A rotating quantum dot: 3 electrons (2 up, 1 down) with angular momentum 2 at coupling 4

In the 2D continuum and in oscillator units, 3 electrons (2 up, 1 down) have H = Σ (pᵢ² + rᵢ²)/2 + Σ 4/rᵢⱼ, with three pairs. Bound the lowest energy E with total angular momentum 2.

Final and intermediate bounds are rounded outwards (lower ones down, upper ones up), with their coefficients rounded in the safe direction. Gaps come from the printed bounds.

1. No repulsion. Angular momentum 2 takes at least 2 quanta, so E ≥ 2 + 3 = 5.

2. A tangent. 1/r is convex in r², so 1/r ≥ 3/(2d) − r²/(2d³) for any d > 0, which leaves a solvable oscillator. The sum of rᵢⱼ² is the particle number times the sum of squared distances from the centre of mass, so only the relative modes soften, to a frequency Ω. Here Ω² = 1 − 12/d³ and the constant is 18/d. The 2 quanta cost 1 each in the centre of mass and Ω < 1 otherwise, so with zero-point motion the oscillators give at least 1 + 4Ω. At and near the optimized d:
d = 2.4: Ω = √(1 − 12/2.4³) ≥ 0.3632 and E ≥ 1 + 4·0.3632 + 18/2.4 ≥ 9.952
d = 2.6: Ω = √(1 − 12/2.6³) ≥ 0.5632 and E ≥ 1 + 4·0.5632 + 18/2.6 ≥ 10.175
d = 3.3: Ω = √(1 − 12/3.3³) ≥ 0.8161 and E ≥ 1 + 4·0.8161 + 18/3.3 ≥ 9.718

3. A determinant. Fill the unit oscillator's orbitals, labelled by right and left circular quanta: (0,0) (1,0) for spin up; (1,0) for spin down. The pair distribution follows from the form factors ⟨a|e^(ik·r)|b⟩, quoted without e^(−x/2), where x = k²/2. Each mode contributes the Laguerre polynomial Lₙ(y) on the diagonal, and the squared modulus (m!/n!)y^(n−m)[Lₘ^(n−m)(y)]² between m < n quanta, with y = x/2. The squared form factors between different orbitals are x/2 for (0,0)(1,0).
The diagonal form factors sum to 3 − x, whose square is 9 − 6x + x².
Exchange removes the sum of all squared moduli, 2 + x²/4 (spin up) and 1 − x + x²/4 (spin down).
Halving the rest, Σ⟨e^(ik·rᵢⱼ)⟩ = (3 − 5x/2 + x²/4)e^(−x). By Fourier transformation, xʲe^(−x) adds to ⟨rˢ⟩ the Gaussian's value times (−s/2)(1 − s/2)…(j − 1 − s/2).
In Σ⟨1/rᵢⱼ⟩ the powers of x count as 1, 1/2, 3/4 times √(π/2), which gives (3 − 5/4 + 3/16)·√(π/2) ≤ 2.4283.
Its centre of mass isn't in the ground state, so the determinant is kept whole, with the oscillator energy 5, half of it kinetic.

4. The upper bound. Stretching that state by t gives ⟨H⟩ ≤ 5/(2t²) + 5t²/2 + 9.7132/t. At t = 1.39, E ≤ 13.113.

Result: 10.175 ≤ E ≤ 13.113. The gap is 36.2% of the trial energy's rise above step 1, 8.113.

The single tangent and the same determinant at other couplings, with gaps relative to the upper bound's rise above 5:
Coupling 0.8: 6.1581 ≤ 1 + 4·√(1 − 2.4/2.14³) + 3.6/2.14 ≤ E ≤ (5/2)(1.09² + 1/1.09²) + 1.94264/1.09 ≤ 6.8567, a gap of 37.6%
Coupling 2.4: 8.268 ≤ 1 + 4·√(1 − 7.2/2.4³) + 10.8/2.4 ≤ E ≤ (5/2)(1.25² + 1/1.25²) + 5.82792/1.25 ≤ 10.169, a gap of 36.8%
Coupling 6: 12.361 ≤ 1 + 4·√(1 − 18/2.87³) + 27/2.87 ≤ E ≤ (5/2)(1.53² + 1/1.53²) + 14.5698/1.53 ≤ 16.443, a gap of 35.7%
Coupling 10: 16.268 ≤ 1 + 4·√(1 − 30/3.27³) + 45/3.27 ≤ E ≤ (5/2)(1.76² + 1/1.76²) + 24.283/1.76 ≤ 22.349, a gap of 35.1%
Coupling 20: 24.5 ≤ 1 + 4·√(1 − 60/4³) + 90/4 ≤ E ≤ (5/2)(2.2² + 1/2.2²) + 48.566/2.2 ≤ 34.692, a gap of 34.3%